Ising model on the square-octagon lattice, with J₁, J₂, W and h

The infinite square-octagon lattice consists of the integer points (x, y) with exactly one coordinate divisible by 3, with metric R² = x² + y². Each site has a spin σ = ±1, and H = Σ J σᵢσⱼ + Σ W σᵢσⱼσₖ − Σ h σᵢ, counting each pair once, with couplings labelled by symmetry class. W acts on every image of the right triangle (−1,0), (1,0), (0,1) (1 per site).

class | R² | example | pairs per site
1 | 1 | (1,0) to (2,0) | 1/2
2 | 2 | (1,0) to (0,1) | 1

Bound the ground-state energy per site, E₀, for (J₁, J₂, W, h) = (4, −1, −2, 1), (−8, 4, 3, 15) and (3, 1, −1, 1).

With spatial averages M = ⟨σ⟩, C = ⟨σᵢσⱼ⟩ and T = ⟨σᵢσⱼσₖ⟩, the energy per site is E = (1/2)J₁C₁ + J₂C₂ + WT − hM. An inequality that holds in every state of a small cluster can be averaged over all the cluster's symmetry images. That makes it a linear constraint on these moments in any configuration, periodic or not. Below, a, b, c, … are the values on a cluster's sites, in order, and brackets give the classes of their pairs. Each step adds a constraint that the last optimum violates, and minimizes E again. The steps were picked from a wider search, with the final certificate known.

For (4, −1, −2, 1), E = −M + 2C₁ − C₂ − 2T. Term by term, E ≥ −6 at the moments (M, C₁, C₂, T) = (1, −1, 1, 1).
On the pair a (1,0), b (2,0) [in class 1], L₁ = ⟨(1−a)(1−b)⟩ = 1 − 2M + C₁ ≥ 0. It was −2 at the last optimum; now linear programming gives E ≥ −5 at (0, −1, 1, 1).
On the right triangle a (−1,0), b (1,0), c (0,1), add these lines, whose means follow the arrows:
  a + b → 2M
  −(ac + bc) → −2C₂
  −2abc → −2T
Over 2³ states the least sum is −2, so L₂ = 1 + M − C₂ − T ≥ 0. It was −1; now E ≥ −4 at (0, −1, 0, 1).
On the square a (0,−1), b (−1,0), c (1,0), d (0,1), add:
  ab + ac + bd + cd → 4C₂
  −2(abc + abd + acd + bcd) → −8T
Over 2⁴ states the least sum is −4, so L₃ = 1 + C₂ − 2T ≥ 0. It was −1; now E ≥ −11/3 at (0, −1, 1/3, 2/3).
The certificate is E + 11/3 = (7/6)L₁ + (4/3)L₂ + (1/3)L₃ + (5/6)(1 + C₁), in which no term is negative. From above, a search of periodic cells suggests σ = −1 only at (−1,0), (1,0), (4,0), (0,1), (3,1), (0,5), with periods (3,3), (−3,6) (12-site cell). Per cell 6 of 6 and 4 of 12 pairs are antiparallel, which matches the optimum, so E₀ = −11/3.
Relative to the ordering energy (a uniformly random configuration’s energy minus this one’s), 11/3, the gap went 64%, 36%, 9.1%, 0, and dropping one constraint reopens it to 64% (L₁), 36% (L₂) or 9.1% (L₃). For general couplings the multipliers are (3h − 2J₂ − W)/6 on L₁, (−2J₂ − W)/3 on L₂, (J₂ − W)/3 on L₃ and (3J₁ + 2J₂ + W − 3h)/6 on (1 + C₁). Varying W alone, the proof holds for −7 ≤ W ≤ −1. Below −7 the structure is beaten by σ = +1 everywhere, with moments (1, 1, 1, 1). Above −1 it is beaten by σ = −1 only where x + y ≡ 0 mod 2 (8-site cell), with moments (0, −1, 1, 0).

For (−8, 4, 3, 15), E = −15M − 4C₁ + 4C₂ + 3T. With L₁ to L₃, E ≥ −26 at (1, 1, −1, −1).
On (1,0), (0,1) [in class 2], L₄ = ⟨(1−a)(1−b)⟩ = 1 − 2M + C₂ ≥ 0. It was −2; now E ≥ −18 at (1, 1, 1, −1).
On the sites of L₂, add:
  −(a + b) → −2M
  −(ac + bc) → −2C₂
  2abc → 2T
Over 2³ states the least sum is −2, so L₅ = 1 − M − C₂ + T ≥ 0. It was −2; now E ≥ −40/3 at (1/3, 1, −1/3, −1).
On the sites of L₃, add:
  ab + ac + bd + cd → 4C₂
  2(abc + abd + acd + bcd) → 8T
Over 2⁴ states the least sum is −4, so L₆ = 1 + C₂ + 2T ≥ 0. It was −4/3; now E ≥ −13 at (1/2, 1, 0, −1/2).
The certificate is E + 13 = (25/4)L₄ + (5/2)L₅ + (1/4)L₆ + 4(1 − C₁). Take σ = −1 only where x + 3y ≡ 1, 2 mod 6 (8-site cell). Per cell 0 of 4 and 4 of 8 pairs are antiparallel, which matches the optimum, so E₀ = −13.
Relative to the ordering energy, 13, the gap went 100%, 38%, 2.6%, 0, and dropping one constraint reopens it to 77% (L₄), 38% (L₅) or 2.6% (L₆). As T = −1/2 − (1/8)L₄ + (1/4)L₅ + (3/8)L₆, any configuration within ε of E₀ has −1/2 − (1/50)ε ≤ T ≤ −1/2 + (3/2)ε.

For (3, 1, −1, 1), E = −M + (3/2)C₁ + C₂ − T. With L₁ to L₆, E ≥ −5/2 at (0, −1, −1, 0).
The certificate is E + 5/2 = (1/2)L₁ + (1/2)L₃ + (1 + C₁) + (1/2)(1 + C₂). Take σ = −1 only where 3x + y ≡ 0, 1, 5 mod 6 (8-site cell). Per cell 4 of 4 and 8 of 8 pairs are antiparallel, which matches the optimum, so E₀ = −5/2.
Relative to the ordering energy, 5/2, dropping one constraint reopens the gap to 40% (L₃). Dropping just L₁ costs nothing. The simpler choice of σ = −1 only where y ≡ 1 mod 3 (4-site cell) has moments (1/2, 0, 0, −1/2), so the certificate's nonzero terms are L₃ = 2, 1 + C₁ = 1 and 1 + C₂ = 1, and it lies (1/2)·2 + 1 + (1/2)·1 = 5/2 above the lower bound.

The searches whose results were kept took 0.4 s.